Certifying the spin gap of an acyclic C₉H₁₁ radical in the Pariser–Parr–Pople model

The molecule is C₉H₁₁, with the SMILES [CH2]C(=C)C(=C)C=CC=C. Its nine carbons, numbered in that order, have one π orbital each, and the eight bonds are 1–2–3, 4–5, 6–7–8–9, 2–4 and 4–6. The Hamiltonian is H = −t Σ hᵢⱼ + U Σ nᵢ↑nᵢ↓ + Σ Vᵢⱼ(nᵢ − 1)(nⱼ − 1), where hᵢⱼ = Σσ (c†ᵢσ cⱼσ + h.c.) hops along a bond. Here t = 2.4 eV and U = 8 eV. The geometry is idealized as flat, with bonds of 1.4 Å and 120° angles; 1–2–4–5, 2–4–6–7, 4–6–7–8 and 6–7–8–9 are trans. The last sum has each pair of atoms once. At r Å apart, Vᵢⱼ is the screened form U/(2√(1 + 0.6117r²)) rounded to 0.01 eV, which at the shortest distances gives 2.70 eV at 1.40 Å, 1.87 eV at 2.42 Å and 1.66 eV at 2.80 Å.

For nine π electrons in this finite lattice model, E(S) is the lowest energy with total spin S. Which spin lies lowest, and by how much?

Bounds are rounded outwards (lower ones down, upper ones up). Gaps and percentages come from the rounded numbers.

The Hückel levels are ±5.002, ±3.772, ±2.400, ±1.036 and 0 eV, so nine free electrons leave an open shell, with one in the orbital at 0 eV. That level is spanned by |1⟩ − |3⟩. Atoms 1, 3, 4, 7 and 9 form one sublattice, against four in the other, so Ovchinnikov's rule suggests S = 1/2. The table has the first four of the five possible spins.

S | multiplets | free electrons | E(S) ≤ (numerical eigenvector)
1/2 | 8,820 | −24.42 | −15.247
3/2 | 5,760 | −22.35 | −13.937
5/2 | 1,215 | −17.55 | −10.973
7/2 | 80 | −10.00 | −6.287

The trial states suggest Δ = E(3/2) − E(1/2) ≈ 1.310 eV, but a positive lower bound on Δ needs a lower bound on E(3/2) above −15.247 eV. We minimize ⟨H⟩ over moments for which ⟨A†B⟩ is a positive semidefinite matrix, and verify the dual solution in interval arithmetic. The sector enters as ⟨A†Z⟩ = 0 for Z = Σnᵢ − 9 and the total Sᶻ − S and S⁺, which annihilate a multiplet's top state. Moments are averaged over particle–hole conjugation. Rung 0 draws A and B from 1, cᵢσ, nᵢ, nᵢ↑nᵢ↓, cᵢ↑cᵢ↓ and the spins Sᵢ, and each later rung adds a family, all together with adjoints, spin-rotated images and i ↔ j.

rung | added | moments | seconds | E(1/2) ≥ | E(3/2) ≥ | Δ ≥ | Δ ≤
0 | – | 306 and 306 | 0.2 | −24.421 | −22.348 | −7.101 | 10.484
1 | nᵢ↓cᵢ↑ on the 9 atoms | 414 and 414 | 0.3 | −16.887 | −15.389 | −0.142 | 2.950
2 | c†c and cc on all 36 pairs (the D, Q and G conditions) | 2808 and 2808 | 48 | −15.461 | −14.100 | 1.147 | 1.524
3 | Sᶻᵢcⱼ↑ + S⁻ᵢcⱼ↓ on the 8 bonds | 3023 and 3023 | 49 | −15.411 | −14.086 | 1.161 | 1.474
4 | nᵢcⱼ↑ on the 8 bonds | 3408 and 3408 | 67 | −15.395 | −14.070 | 1.177 | 1.458
5 | c†ⱼ↓cᵢ↑cᵢ↓ on the 8 bonds | 3945 and 3945 | 92 | −15.362 | −14.049 | 1.198 | 1.425

Rung 2 is the first to prove Δ > 0, and the last bracket is 17% as wide as the expected gap. For the other spins, rung 1 without the condition on S⁺ gives E(S) ≥ −12.252 eV for all S ≥ 5/2. So the ground state is a doublet, as the sublattice count suggested, and these bounds put every other spin at least 1.198 eV higher. The differences of each rung's two lower bounds, 1.498, 1.361, 1.325, 1.325 and 1.313 eV from rung 1 on, are only estimates. At rung 1, a rotation-invariant mixture with only ⟨S²⟩ ≥ 15/4 has 225 moments and gives E(3/2) ≥ −17.067 eV, a loss of 1.678 eV. Keeping Sᶻ = 3/2 but dropping the condition on S⁺ gives −15.389 eV, with no loss at these digits.

Some uncertified moments at rung 5, beside the trial states', are:

moment | S = 1/2, optimum | S = 1/2, trial | S = 3/2, optimum | S = 3/2, trial
⟨Sᶻ₁⟩ | 0.290 | 0.296 | 0.309 | 0.305
⟨Sᶻ₂⟩ | −0.077 | −0.078 | −0.070 | −0.074
⟨Sᶻ₃⟩ | 0.288 | 0.294 | 0.310 | 0.306
⟨Sᶻ₄⟩ | 0.025 | 0.024 | 0.036 | 0.031
⟨Sᶻ₅⟩ | −0.038 | −0.043 | 0.347 | 0.353
⟨Sᶻ₆⟩ | −0.011 | −0.012 | 0.120 | 0.125
⟨Sᶻ₇⟩ | 0.014 | 0.014 | 0.181 | 0.192
⟨Sᶻ₈⟩ | −0.005 | −0.005 | −0.017 | −0.030
⟨h₁₂⟩ | 1.181 | 1.190 | 1.145 | 1.169
⟨h₂₃⟩ | 1.184 | 1.194 | 1.143 | 1.167
⟨h₂₄⟩ | 0.686 | 0.652 | 0.742 | 0.703
⟨h₄₅⟩ | 1.436 | 1.484 | 0.895 | 0.904
⟨h₄₆⟩ | 0.838 | 0.798 | 1.224 | 1.254
⟨h₆₇⟩ | 1.433 | 1.463 | 0.855 | 0.811
⟨h₇₈⟩ | 0.869 | 0.835 | 1.208 | 1.229
⟨h₈₉⟩ | 1.545 | 1.578 | 1.168 | 1.179
electrons per orbital at −2.400 | 1.857 | 1.863 | 1.800 | 1.817
electrons per orbital at −1.036 | 1.740 | 1.768 | 1.069 | 1.058
electrons per orbital at 0.000 | 1.000 | 1.000 | 1.000 | 1.000
electrons per orbital at 1.036 | 0.260 | 0.232 | 0.931 | 0.942
electrons per orbital at 2.400 | 0.143 | 0.137 | 0.200 | 0.183

For the plain Hubbard model on the same graph, in units of t, the first rungs give these lower bounds on Δ.

model | E(1/2) ≤ | E(3/2) ≤ | difference | rung 1 | rung 2
Hubbard, U = 1t | −8.247 | −7.566 | 0.681 | 0.577 | 0.668
Hubbard, U = 2t | −6.705 | −6.149 | 0.556 | 0.267 | 0.503
Hubbard, U = 4t | −4.602 | −4.208 | 0.394 | −0.134 | 0.228